Ternary alloy on the square lattice: how to share the energy among clusters

The infinite square lattice consists of the integer points (x, y), with metric R² = x² + y². Each site holds an atom X, Y or Z. An X or Y has the energy −μ, and a pair of them has V, labelled by its symmetry class and species. Z has no energy.

class | R² | example | pairs per site
1 | 1 | (0,0) to (1,0) | 2
3 | 4 | (0,0) to (2,0) | 2

Bound the ground-state energy per site, E₀, for (V₁_XX, V₁_YY, V₁_XY, V₃_XX, V₃_YY, V₃_XY, μ_X, μ_Y) = (5, 4, −3, 4, 1, 1, 3, 10), (12, 4, 3, 7, 5, −2, 13, 26) and (6, 5, 3, −1, 2, −1, 1, 11).

With θ and P the fractions of sites and of ordered pairs that hold those species, the energy per site is E = 2V₁_XX P₁_XX + 2V₁_YY P₁_YY + 4V₁_XY P₁_XY + 2V₃_XX P₃_XX + 2V₃_YY P₃_YY + 4V₃_XY P₃_XY − μ_X θ_X − μ_Y θ_Y. If a cluster's energy ε averages to E over its symmetry images, then E₀ ≥ min ε. Equal shares divide each coefficient by the number of such terms in the cluster. Optimized shares, from a linear program, move weight between terms that are congruent under the lattice's symmetries. Consistent marginals also allow differences of congruent products that are not in H, which average to zero too. Every bound is checked exactly on all states. The clusters need not be nested, and a site's letter also stands for its value.

sites | cluster | terms in θ_X, θ_Y, P₁_XX, P₁_YY, P₁_XY, P₃_XX, P₃_YY, P₃_XY | states up to symmetry
4 | a (0,0), b (2,0), c (0,1), d (2,1) | 4, 4, 2, 2, 4, 2, 2, 4 | 27
5 | a (0,−1), b (−1,0), c (0,0), d (1,0), e (0,1) | 5, 5, 4, 4, 8, 2, 2, 4 | 63
6 | a (0,0), b (2,0), c (0,1), d (2,1), e (0,2), f (2,2) | 6, 6, 4, 4, 8, 5, 5, 10 | 216
8 | a (0,0), b (1,0), c (2,0), d (0,1), e (2,1), f (0,2), g (1,2), k (2,2) | 8, 8, 8, 8, 16, 6, 6, 12 | 954

The 4-site cluster can be checked by hand. The table below lists its states up to symmetry, with their sums of the terms in θ_X, θ_Y, P₁_XX, P₁_YY, P₁_XY, P₃_XX, P₃_YY, P₃_XY, and their energies.
For (5, 4, −3, 4, 1, 1, 3, 10), equal shares for (θ_X, θ_Y, P₁_XX, P₁_YY, P₁_XY, P₃_XX, P₃_YY, P₃_XY) are (−3/4, −5/2, 5, 4, −3, 4, 1, 1), which gives ε₁ ≥ −21/2.
For (12, 4, 3, 7, 5, −2, 13, 26), equal shares are (−13/4, −13/2, 12, 4, 3, 7, 5, −2), which gives ε₂ ≥ −35/2.
For (6, 5, 3, −1, 2, −1, 1, 11), equal shares are (−1/4, −11/4, 6, 5, 3, −1, 2, −1), which gives ε₃ ≥ −11/2.

abcd | sums of its terms | 4ε₁ | 4ε₂ | 4ε₃
ZZZZ | 0, 0, 0, 0, 0, 0, 0, 0 | 0 | 0 | 0
ZZZX | 1, 0, 0, 0, 0, 0, 0, 0 | −3 | −13 | −1
ZZZY | 0, 1, 0, 0, 0, 0, 0, 0 | −10 | −26 | −11
ZZXX | 2, 0, 0, 0, 0, 1, 0, 0 | 10 | 2 | −6
ZZXY | 1, 1, 0, 0, 0, 0, 0, 1 | −9 | −47 | −16
ZZYY | 0, 2, 0, 0, 0, 0, 1, 0 | −16 | −32 | −14
ZXZX | 2, 0, 1, 0, 0, 0, 0, 0 | 14 | 22 | 22
ZXZY | 1, 1, 0, 0, 1, 0, 0, 0 | −25 | −27 | 0
ZXXZ | 2, 0, 0, 0, 0, 0, 0, 0 | −6 | −26 | −2
ZXXX | 3, 0, 1, 0, 0, 1, 0, 0 | 27 | 37 | 17
ZXXY | 2, 1, 0, 0, 1, 0, 0, 1 | −24 | −48 | −5
ZXYZ | 1, 1, 0, 0, 0, 0, 0, 0 | −13 | −39 | −12
ZXYX | 2, 1, 1, 0, 0, 0, 0, 1 | 8 | −12 | 7
ZXYY | 1, 2, 0, 0, 1, 0, 1, 0 | −31 | −33 | −3
ZYZY | 0, 2, 0, 1, 0, 0, 0, 0 | −4 | −36 | −2
ZYXX | 2, 1, 0, 0, 1, 1, 0, 0 | −12 | −12 | −5
ZYXY | 1, 2, 0, 1, 0, 0, 0, 1 | −3 | −57 | −7
ZYYZ | 0, 2, 0, 0, 0, 0, 0, 0 | −20 | −52 | −22
ZYYX | 1, 2, 0, 0, 1, 0, 0, 1 | −31 | −61 | −15
ZYYY | 0, 3, 0, 1, 0, 0, 1, 0 | −10 | −42 | −5
XXXX | 4, 0, 2, 0, 0, 2, 0, 0 | 60 | 100 | 36
XXXY | 3, 1, 1, 0, 1, 1, 0, 1 | 9 | 15 | 14
XXYY | 2, 2, 0, 0, 2, 1, 1, 0 | −30 | −6 | 4
XYXY | 2, 2, 1, 1, 0, 0, 0, 2 | 18 | −30 | 12
XYYX | 2, 2, 0, 0, 2, 0, 0, 2 | −42 | −70 | −8
XYYY | 1, 3, 0, 1, 1, 0, 1, 1 | −21 | −51 | 2
YYYY | 0, 4, 0, 2, 0, 0, 2, 0 | 0 | −32 | 12

For (5, 4, −3, 4, 1, 1, 3, 10), take species X where x − y ≡ 0 mod 4; species Z for 2; otherwise species Y (4-site cell). Its moments (θ_X, θ_Y, P₁_XX, P₁_YY, P₁_XY, P₃_XX, P₃_YY, P₃_XY) are (1/4, 1/2, 0, 0, 1/4, 0, 1/2, 0), so E₀ ≤ −31/4. The table gives a lowest state of each cluster under equal shares, and its lower bounds. Gaps, in brackets, are relative to the ordering energy (a uniformly random configuration’s energy minus this one’s), −19/9 + 31/4 = 203/36. Consistent marginals gain nothing over optimized shares on these clusters. An entry “same” repeats the bound to its left.

sites | lowest state | equal | optimized
4 | XYYX | −21/2 (49%) | same
5 | YYXYY | −63/5 (86%) | −31/4
6 | YYXXYY | −157/15 (48%) | −31/4
8 | YXYXXYXY | −17/2 (13%) | −31/4

So E₀ = −31/4. On 5 sites equal shares pick YYXYY, which, averaged over the cluster's symmetries, gives ⟨aˣcʸ⟩ = 0 but ⟨aʸcˣ⟩ = 1 (aˣ is 1 if a holds X, and otherwise 0), although these are congruent.

For (12, 4, 3, 7, 5, −2, 13, 26), take species X where x − y ≡ 0 mod 4; species Z for 1; otherwise species Y (4-site cell). Its moments are (1/4, 1/2, 0, 1/4, 1/8, 0, 0, 1/4), so E₀ ≤ −59/4. Gaps, in brackets, are relative to the ordering energy, −19/3 + 59/4 = 101/12. Consistent marginals gain nothing over optimized shares on these clusters.

sites | lowest state | equal | optimized
4 | XYYX | −35/2 (33%) | same
5 | XXZYY | −98/5 (58%) | −59/4
6 | XYZYYX | −511/30 (27%) | −59/4
8 | ZXYXYYYX | −373/24 (9.4%) | −59/4

So E₀ = −59/4. On 5 sites equal shares pick XXZYY, which gives ⟨cʸ⟩ = 0 but ⟨aʸ⟩ = 1/2.

For (6, 5, 3, −1, 2, −1, 1, 11), take species Y where x − y ≡ 0 mod 4; species X for 2; otherwise species Z (4-site cell). Its moments are (1/4, 1/4, 0, 0, 0, 0, 0, 1/4), so E₀ ≤ −4. Gaps, in brackets, are relative to the ordering energy, −4/9 + 4 = 32/9. Consistent marginals gain nothing over optimized shares on these clusters.

sites | lowest state | equal | optimized
4 | ZYYZ | −11/2 (42%) | same
5 | XXZYY | −34/5 (79%) | −4
6 | XYZZYX | −28/5 (45%) | −4
8 | XZYZZYZX | −13/3 (9.4%) | −4

So E₀ = −4. On 5 sites equal shares pick XXZYY, which gives ⟨cˣ⟩ = 0 but ⟨aˣ⟩ = 1/2.

The linear programs for the two largest clusters took 0.09 s on 6 sites and 0.3 s on 8 sites.